Weighted clusters for the mixed-spin (1/2, 1) Heisenberg model on a partly diamond-decorated Union Jack lattice, J = (1, 0.6, 0.5, 0.5)

Spins 1/2 (A and B sites) and 1 (C sites) sit on the infinite Union Jack lattice with each bond of one kind replaced by a bonded pair of sites, each joined to both its ends. Its 2D cell has ten sites (A, B, C1 to C8), and A(1,0) is A shifted by (1,0) cells. Each cell's 22 bonds form four symmetry classes:
class 1, J₁ = 1: A–A(1,0), A–A(0,1) (original bonds, making a connected net)
class 2, J₂ = 0.6: A–C1, A–C2, A–C3, A–C4, A–C5, A–C6, A–C7, A–C8 (making eight-arm stars)
class 3, J₃ = 0.5: B–C1(0,−1), B–C2, B–C3(1,−1), B–C4, B–C5(0,−1), B–C6(1,−1), B–C7(1,0), B–C8(1,0) (making eight-arm stars)
class 4, J₄ = 0.5: C1–C5, C2–C4, C3–C6, C7–C8 (making dimers)
H = Σ J Sᵢ·Sⱼ counts each bond once, with ħ = 1. Bound the ground-state energy per site, e.

Bounds are rounded outwards (lower ones down, upper ones up). Unless stated otherwise, gaps and percentages come from the printed numbers.

Let c₁, c₂, c₃, c₄ be the means of ⟨S·S⟩ over each class. Then e = 0.2 c₁ + 0.48 c₂ + 0.4 c₃ + 0.2 c₄. Adding angular momenta shows 8c₂ ≥ −9/2 on an eight-arm star, 4c₁ + 8c₂ ≥ −11/2 on a twelve-arm star and 2c₃ + c₄ ≥ −2 on a triangle (B(0,1), C1, C5). Multiplying by 0.01, 0.05 and 0.2 and summing gives e ≥ −0.7200.

Any state bounds e from above. These repeat a unit along the given cell vectors, perhaps with commuting or disjoint gates on top, so that interval arithmetic can evaluate them on the infinite lattice.
optimized unit | repeated by | e ≤
20 unentangled spins | (1,1) (1,−1) | −0.32 + 10⁻⁶
20 spins with 44 commuting gates exp(−iθSᶻSᶻ), one a bond, in local axes | (1,1) (1,−1) | −0.4412
two 10-site clusters | (1,1) (1,−1) | −0.4825
two 10-site clusters joined by two 3-site and one 2-site gate | (1,1) (1,−1) | −0.4846

For Anderson's cluster bound, spread one cell's total couplings, 2 for c₁, 4.8 for c₂, 4 for c₃ and 2 for c₄, over the matching terms in a cluster, to make an operator W. Averaged over its symmetry copies, ⟨W⟩ = 10e in the ground state, so e ≥ λ/10 for its lowest eigenvalue λ. The weights can be tuned, and other terms added with weights that cancel over equivalent places, since neither changes that average. These are five of 27 clusters tried with tuned weights, each the best trade-off of bound and simplicity in its size range, except IV, picked as a weaker contrast:
I, a pentagon with two of its 24 neighbours: A, C2, B, C1(0,−1), A(0,−1), C4, C5(0,−1)
II, a triangle with five of its eleven neighbours: A, C1, C5, B(0,1), A(1,0), A(0,1), A(−1,0), A(0,−1)
III, a pentagon with six of its 24 neighbours: A, C2, B, C1(0,−1), A(0,−1), C4, C5(0,−1), A(1,0), A(1,−1), A(−1,0), A(−1,−1)
IV, a triangle with seven of its eleven neighbours and one further site: A, C1, C5, B(0,1), C7, C8, B(−1,0), A(1,0), A(0,1), A(−1,0), A(0,−1)
V, a pentagon with six of its 24 neighbours and two further sites: A, C2, B, C1(0,−1), A(0,−1), C4, C5(0,−1), A(1,0), A(1,−1), A(−1,0), A(−1,−1), A(2,0), A(2,−1)

The table has certified lower bounds on e, with the number of free weights in brackets. The gap is from a row's best bound to the best trial state's energy, relative to that energy's magnitude, 0.4846.
cluster | sites | bonds by class | equal weights | tuned weights | added pair terms | added four-site terms | gap | seconds
I | 7 | 1+4+4+2 | −0.5857 | none free | none free | none free | 21% | <0.1
II | 8 | 4+2+2+1 | −0.6538 | −0.6538 (1) | −0.6136 (4) | −0.6135 (9) | 27% | 0.2
III | 11 | 7+4+4+2 | −0.6213 | −0.5800 (4) | −0.5670 (7) | −0.5635 (40) | 16% | 2
IV | 11 | 4+4+4+2 | −0.5992 | none free | −0.5638 (2) | −0.5638 (4) | 16% | 0.5
V | 13 | 10+4+4+2 | −0.6326 | −0.5800 (6) | −0.5665 (13) | not run | 17% | 14
On III, tuned weights close 30% of the gap from −0.6213, added pair terms 9.5% and added four-site terms 2.6%. The 7 sites of I beat the 8 of II by 0.0278.

Number the sites of III from 1 to 11. Each row's terms share its weight evenly.
for | terms | equal weight | mean in a ground state of that W | tuned weight
c₁ | 1–5 | 2/7 | 0.054 | 1.39
c₁ | 1–8, 5–9 | 4/7 | −0.057 | 0.29
c₁ | 1–10, 5–11 | 4/7 | −0.057 | 0.3
c₁ | 8–9 | 2/7 | −0.740 | 0.01
c₁ | 10–11 | 2/7 | −0.740 | 0.01
c₂ | 1–2, 1–6, 4–5, 5–7 | 4.8 | −0.491 | 4.8
c₃ | 2–3, 3–4, 3–6, 3–7 | 4 | −0.346 | 4
c₄ | 2–6, 4–7 | 2 | −1.000 | 2
Equal weights let c₁ be −0.740 on 10–11 but 0.054 on the equivalent 1–5. Tuning gives these two terms the weights 0.010 and 1.4, and both means become −0.092 in a mixture of the tuned W's lowest states. For total Sᶻ = 1/2, 3/2, 5/2, 7/2, 9/2, W's lowest levels are −5.7997, −5.7997, −5.7997, −4.8928, −3.9874, and no other sector goes below the least of them. With these rounded weights, interval Cholesky factorization proves W ≥ −5.7998, so e ≥ −0.5800.

That optimum still tells apart operators that the lattice makes equivalent. Added terms equalize the sets (a), (b) and (c) in turn.
set | added terms | mean just before its turn | weight
(a) | S·S on 1–3, 3–5 | 0.150 | 1.21
(a) | S·S on 3–8, 3–9 | −0.065 | −1.21
(b) | S·S on 1–4, 1–7, 2–5, 5–6 | 0.027 | 0.48
(b) | S·S on 2–8, 4–9, 6–8, 7–9 | −0.036 | −0.48
(c) | S·S on 1–9, 5–8 | 0.122 | 0.14
(c) | S·S on 1–11, 5–10 | 0.070 | −0.14
The eight earlier weights are now 1.05, 0.57, 0.39, 0.03, −0.04, 4.8, 4, 2. With this rounding, W ≥ −5.6715, so e ≥ −0.5672, a gain of 0.0128. With unrounded weights, the three steps bring 78%, 19% and 3% of the gain. The table's −0.5670 comes from a separate certificate, with the weights tuned to seven decimals.

The best lower bound is the table's entry for III with added four-site terms, whose certificate isn't printed. So −0.5635 ≤ e ≤ −0.4846, which is 0.1646 to 0.2435 below the unentangled state's −0.32.
uncertified mean | optimum of cluster III | best trial state | difference × coefficient in e
c₁ | −0.1426 | −0.2295 | −0.0174
c₂ | −0.4069 | −0.1583 | 0.1193
c₃ | −0.2847 | −0.1570 | 0.0511
c₄ | −1.1287 | −1.5000 | −0.0743
The last column adds up to 0.0787, which differs from cluster III's gap of 0.0789 owing to rounding.

Retuning cluster III, without added terms, at other values of J₄ gives these bounds, beside its uncertified means:
J₄ | e ≥ | c₁ | c₂ | c₃ | c₄
−0.1 | −0.6317 | −0.06 | −0.72 | −0.58 | 1.00
0.1 | −0.5517 | −0.06 | −0.72 | −0.58 | 1.00
0.3 | −0.5000 | −0.09 | −0.48 | −0.33 | −1.00
0.7 | −0.6831 | −0.30 | −0.22 | −0.25 | −1.50
0.9 | −0.8040 | −0.34 | −0.13 | −0.14 | −1.72
1.3 | −1.1234 | −0.42 | 0.00 | 0.00 | −2.00
Used as a trial state at another J₄, the original ground state has energy e + (0.4 c₄)(J₄ − 0.5), which can't be below that row's bound. Since e ≤ −0.4846, J₄ = 0.9 gives c₄ ≥ (−0.8040 + 0.4846)/0.16 ≥ −1.997 and J₄ = 0.3 gives c₄ ≤ (−0.5000 + 0.4846)/(−0.08) ≤ 0.193.